A particle in a polyomino of 14 squares

· A B · ·
· C D E F
· G H I J
K L M N ·

A to N are unit squares. Bound the lowest eigenvalue λ of the continuum −∇² in the lettered region, with ψ = 0 on its walls. Which shared edges matter most to the lower bound?

Bounds are rounded outwards (lower ones down, upper ones up). Gaps and losses come from the printed bounds.

Enlarging the region lowers λ, so the enclosing 5×4 box gives λ ≥ π²(1/25 + 1/16) ≥ 1.011. Rounding it into a disc of the same area 14 also lowers it (Faber–Krahn), so λ ≥ 2.4048²π/14 ≥ 1.297. Along a wall-to-wall chord of length ℓ, the kinetic energy is at least π²/ℓ² per unit probability. Summed over the axis-parallel chords through a point, 1/ℓ² is 1/16 + 1/16 = 1/8 in C, D, G, H, L and M; 1/16 + 1/9 = 25/144 in E, I and N; 1/16 + 1/4 = 5/16 in A, B, F and J; 1/16 + 1 = 17/16 in K. So λ ≥ π²/8 ≥ 1.233.

The inscribed 3×3 rectangle CDEGHILMN gives λ ≤ 2π²/9 ≤ 2.194. A better trial state mixes the normalized ground states of three rectangles, each extended by zero: u₁ on CDEGHILMN (3×3, level 2.194), u₂ on ABCDGHLM (2×4, level 3.085) and u₃ on CDEFGHIJ (4×2, level 3.085). Where they overlap, (∫uᵢuⱼ, ∫∇uᵢ·∇uⱼ) is (0.722, 1.24) for u₁u₂ and u₁u₃; (0.509, 0.629) for u₂u₃. These are rounded to the safe side, and ψ = 5u₁ + 2u₂ + 2u₃ has ∫ψ² ≥ 65.952 and ∫|∇ψ|² ≤ 134.162, so λ ≤ 2.035.

Hersch's method gives each shared edge its own number p, and adds p∫ψ² over that edge to the energy on one side and −p∫ψ² on the other, which changes nothing in total. Each square then separates into intervals with these Robin coefficients at their ends (∞ at walls), and λ is at least the lowest square's level. The table gives each interval's two coefficients and its ground state, with rounded constants and coordinates measured within the square, and adds up the exact levels, each rounded down.

square | x ends: ground state | y ends: ground state | level ≥
A | (∞, −0.54): sin(1.12x) | (−0.86, ∞): sin(0.639(1−y)) | 1.259 + 0.408 = 1.667
B | (0.54, ∞): sin(1.85(1−x)) | (−1.53, ∞): sinh(1.33(1−y)) | 3.438 − 1.769 = 1.669
C | (∞, −0.56): sin(1.10x) | (−0.16, 0.86): cos(0.673y + 0.23) | 1.209 + 0.453 = 1.662
D | (0.56, 0.59): cos(1.02x − 0.50) | (−0.25, 1.53): sin(0.788(1−y) + 0.48) | 1.047 + 0.620 = 1.667
E | (−0.59, 0.93): sinh(0.433(1−x) + 0.50) | (−0.29, ∞): sin(1.36(1−y)) | −0.188 + 1.851 = 1.663
F | (−0.93, ∞): sin(0.455(1−x)) | (−0.45, ∞): sin(1.22(1−y)) | 0.207 + 1.479 = 1.686
G | (∞, −0.61): sin(1.04x) | (0.48, 0.16): cos(0.766y − 0.56) | 1.082 + 0.586 = 1.668
H | (0.61, 0.29): cos(0.904x − 0.59) | (0.7, 0.25): cos(0.918y − 0.65) | 0.817 + 0.842 = 1.659
I | (−0.29, 1.49): sin(0.737(1−x) + 0.46) | (1.07, 0.29): cos(1.06y − 0.79) | 0.542 + 1.120 = 1.662
J | (−1.49, ∞): sinh(1.27(1−x)) | (∞, 0.45): sin(1.81y) | −1.623 + 3.290 = 1.667
K | (∞, −2.88): sinh(2.86x) | (∞, ∞): sin(πy) | −8.187 + 9.869 = 1.682
L | (2.88, −0.62): sin(0.518x + 0.18) | (∞, −0.48): sin(1.19y) | 0.268 + 1.407 = 1.675
M | (0.62, 0.28): cos(0.903x − 0.60) | (∞, −0.7): sin(0.921y) | 0.814 + 0.847 = 1.661
N | (−0.28, ∞): sin(1.37(1−x)) | (∞, −1.07): sinh(0.461y) | 1.874 − 0.213 = 1.661

Hence λ ≥ 1.659, set by H. Subdividing tightens this. Each row below uses the optimal p on its grid for the lower bound, and Rayleigh–Ritz with piecewise biquadratic functions for the upper one. Graded parts grow as 1:3:5:… from both ends.

parts per side | numbers p | functions | lower | upper | gap/upper | time
1 | 19 | 39 | 1.664 | 1.762 | 5.6% | 7 ms
2 equal | 94 | 189 | 1.699 | 1.751 | 3.0% | 20 ms
4 equal | 412 | 825 | 1.722 | 1.746 | 1.4% | 40 ms
8 equal | 1720 | 3441 | 1.733 | 1.745 | 0.69% | 0.1 s
8 graded | 1720 | 3441 | 1.7380 | 1.7435 | 0.32% | 0.1 s
16 graded | 7024 | 14049 | 1.7417 | 1.7433 | 0.092% | 0.6 s

The certificate's 1.659 closes 81% of the gap between Faber–Krahn's 1.297 and the upper bound 1.7433.

The undivided squares give 1.664 with optimal p. Here one edge at a time is held at p = 0, a plain Neumann cut, and the others are re-optimized.

edge | size of its best p | λ ≥ | loss
B–D | 1.53 | 1.492 | 0.172
I–J | 1.49 | 1.507 | 0.157
I–N | 1.06 | 1.530 | 0.134
H–M | 0.70 | 1.541 | 0.123
G–H | 0.62 | 1.559 | 0.105
D–E | 0.59 | 1.592 | 0.072
C–D | 0.56 | 1.602 | 0.062
H–I | 0.29 | 1.627 | 0.037
K–L | 2.88 | 1.630 | 0.034
E–F | 0.94 | 1.632 | 0.032
D–H | 0.25 | 1.634 | 0.030
A–C | 0.87 | 1.638 | 0.026
L–M | 0.62 | 1.641 | 0.023
E–I | 0.29 | 1.642 | 0.022

No other edge costs more than the last row. The largest p, 2.88 at K–L, isn't the most needed: its two squares hold 2.5% of the best trial state, and those of B–D hold 18%.